14 s and d bosons between the U(5), O(6) and SU(3) limits: the lowest L = 2 level

In the interacting boson model of a nucleus, 14 bosons occupy one s and five d states. With n_d the number of d bosons, d̃_m = (−1)^m d_(−m) and T_k = [d† × d̃] coupled to rank k,
H = −Q·Q + 5 T₃·T₃, Q = d†s + s†d̃ − 0.8 (√7/2) T₂,
in units of the quadrupole strength. Bound E, the lowest energy with angular momentum L = 2.

After allowing for any numerical error, bounds are rounded outwards (lower ones down, upper ones up), and gaps come from the printed numbers. In the pair matrices, diagonal elements are rounded down, and the others away from zero.

Q = 0.2 Q′ + 0.8 Q″ mixes generators of O(6) and SU(3), so Q·Q = 0.2 Q′·Q′ + 0.8 Q″·Q″ − 0.28 T₂·T₂. In the labels σ of O(6) and τ of O(5), Q′·Q′ = σ(σ + 4) − τ(τ + 3), while Q″·Q″ = C/2 − 3L(L + 1)/8 with the SU(3) Casimir C = λ² + μ² + λμ + 3λ + 3μ, and T₂·T₂ = [4n_d(n_d + 5) − 4τ(τ + 3) + L(L + 1)]/14. Also T₃·T₃ = τ(τ + 3)/2 − L(L + 1)/10. So at L = 2, H = f − 0.2 σ(σ + 4) − 0.4 C, with f = 0.4 n_d + 0.08 n_d² + 2.62 τ(τ + 3) − 1.08, and E is at least the sum of the parts' minima. This L allows τ = 1, 2, 4, 5, 7, … with n_d = τ, τ + 2, …, and f is least at n_d = 1, τ = 1. With σ ≤ 14 and C ≤ 28·31 (at λ = 28, μ = 0), E ≥ 9.88 − 50.4 − 347.2 ≥ −387.72. The first two parts both conserve τ, and together are tridiagonal in n_d, since σ(σ + 4) = 14·18 − P†P with P = d̃·d̃ − s². At τ = 1 the diagonal is (−9.32, −14.28, −15.4, −12.68, −6.12, 4.28, 18.52) and the off-diagonal −0.2·(√2184, √3960, √4752, √4368, √3000, √1224), with no eigenvalue below −35.71. Next, τ = 2 has none below −19.72, τ = 4 none below 28.29 and τ = 5 none below 60.35, nor do the remaining τ. So E ≥ −35.71 − 347.2 ≥ −382.91.

H is also a sum over 91 pairs, once one-body terms are shared among 13 partners. On the pair states (s², d²) of spin 0, (sd, d²) of spin 2 and d² of spin 4, the pair Hamiltonian, rounded so that its lowest eigenvalues can only fall, is [−0.7693, −4.4722; −4.4722, −15.4893], [−2.0093, 2.9934; 2.9934, 9.2307] and 1.1107, with lowest eigenvalues ≥ −16.7416, −2.7568 and 1.1107. So E ≥ 91·(−16.7416) ≥ −1523.49. Fixing ⟨L·L⟩ = 6 gives −685.88. That optimum is no state, since its unrounded moments give ⟨|d†s − s†d̃|²⟩ ≈ −175 and ⟨T₃·T₃⟩ ≈ −70.

Squares of one-body operators can't be negative, so they can be subtracted from H first, as can any multiple of L·L − 6, which vanishes in this sector. The best choice, rounded, is O₁†·O₁ + 4.8 T₃·T₃ + 0.37 (L·L − 6), with O₁ = −0.2 d†s + 0.3 s†d̃. The pair matrices become [−0.7757, −4.2039; −4.2039, 1.0259], [−2.8249, 2.9934; 2.9934, 2.4059] and −4.1741, with lowest eigenvalues ≥ −4.1743, −4.1846 and −4.1741. So E ≥ 91·(−4.1846) ≥ −380.80. Unrounded, the bound is −380.09. Reoptimized, it falls to −380.51 without the squares of rank 2 and −574.05 without T₃·T₃, while any other one kind can be left out to these digits.

The lowest L = 2 states of the three symmetry limits, and diagonalization (564 states), give upper bounds. The relaxations' moments are uncertified.
source | bound on E | ⟨n_d⟩ | ⟨n_d²⟩ | ⟨Q·Q⟩ | ⟨T₃·T₃⟩
U(5) vibrator | ≤ −86.11 | 1.00 | 1.00 | 93.12 | 1.40
O(6) γ-soft rotor | ≤ −263.63 | 6.20 | 42.23 | 270.63 | 1.40
SU(3) rotor | ≤ −332.62 | 9.02 | 84.75 | 378.33 | 9.14
diagonalization | ≤ −347.74 | 8.20 | 70.81 | 373.02 | 5.06
with squares (40 ms) | ≥ −380.09 | 8.46 | 78.17 | 380.08 | 0.00
pairs and L·L (20 ms) | ≥ −685.88 | 11.77 | 164.78 | 337.28 | −69.72
So −380.09 ≤ E ≤ −347.74, with the lower bound from the unrounded squares, which aren't printed. Relative to the quadrupole energy 373.02, the gaps are 11% for the separate Casimirs, 9.4% for the tridiagonal bound, 91% for pairs with ⟨L·L⟩ fixed and 8.7% with squares.

Two lower bounds and the upper bound, for even L up to 8:
L | tridiagonal | with squares | E ≤
0 | −392.49 | −382.30 | −353.10
2 | −382.91 | −380.09 | −347.74
4 | −369.44 | −374.92 | −335.75
6 | −352.07 | −366.73 | −317.94
8 | −330.79 | −355.45 | −295.10
E(2) − E(0) lies between −26.99 and 34.56, so these bounds don't order the two.